Two atoms in a one-dimensional trap with a point barrier

Atoms A and B of masses 1 and 3 move on a continuous line, each in a harmonic trap with ħ = ω = 1, at whose centre sits a fixed point barrier C. Pairs repel by gδ(x − x′), with g(AB) = 1, g(AC) = 2 and g(BC) = 10. E is the third level of odd parity.

Bounds are rounded outwards (lower ones down, upper ones up). Gaps come from the printed numbers.

In mass-scaled coordinates this is a plane oscillator, where a pair of reduced mass μ makes a δ line of strength γ = g√μ: 1√(3/4) = 0.86603 for AB, 2√1 = 2.0000 for AC and 10√3 = 17.321 for BC. Each ordering fills a wedge of angle φ, with cos²φ = (3/4) × 1/1² = 3/4 (30.00°) for BAC, cos²φ = (3/4) × 3/3² = 1/4 (60.00°) for ABC and φ = 90° for ACB. Free levels are 2, 2, 4, 4, 4, 4, 6, 6, …, and hard cores on all three pairs give 3 + 180°/90.00° in ACB, so 4 ≤ E ≤ 5.

Weinstein weakens each line by letting it act on only n Hermite modes. With G their free resolvent, each negative eigenvalue of 1/γ + G(ε) is a level lifted above ε. One mode for each line lifts this level by less than 0.01.

Rayleigh–Ritz with polynomials in each wedge's polar coordinates gives upper bounds. Gaps are relative to the shift from 4, about 0.502.
n | trial functions | lower | upper | gap | time
1 | hard cores | 4.00 | 5.00 | 199% | 0.12 s
2 | 18 | 4.50 | 4.82 | 64% | 0.14 s
4 | 60 | 4.50180 | 4.50233 | 0.11% | 0.19 s
8 | 126 | 4.501873 | 4.501886 | 0.0026% | 0.30 s
16 | 270 | 4.5018824 | 4.5018843 | 0.00038% | 0.72 s
32 | 432 | 4.50188394 | 4.50188429 | 7.0×10⁻⁵% | 2.0 s
So 4.50188394 ≤ E ≤ 4.50188429. Eight modes give 4.437 without AB (whose trial ⟨V⟩ is 0.039), 4.000 without AC (whose trial ⟨V⟩ is 0.325) and 4.050 without BC (whose trial ⟨V⟩ is 0.003).

The same methods enclose the other low levels of this symmetry.
level | free | bounds (lower at n = 8) | all cores hard
lowest | 2 | [2.725653, 2.725662] | 1 + 180°/90.00° ≈ 3.000 in ACB
second | 2 | [3.250166, 3.250215] | 1 + 180°/60.00° ≈ 4.000 in ABC
fourth | 4 | [4.700939, 4.700963] | 1 + 360°/90.00° ≈ 5.000 in ACB
fifth | 4 | [5.114312, 5.114354] | 3 + 180°/60.00° ≈ 6.000 in ABC
sixth | 4 | [5.23051, 5.23066] | 1 + 180°/30.00° ≈ 7.000 in BAC

Scaling all couplings:
g(AB), g(AC), g(BC) | lower at n = 16 | upper
0.1, 0.2, 1 | 4.0608595 | 4.0608596
0.5, 1, 5 | 4.2829078 | 4.2829085
2, 4, 20 | 4.7428434 | 4.7428460
10, 20, 100 | 4.9543210 | 4.9543232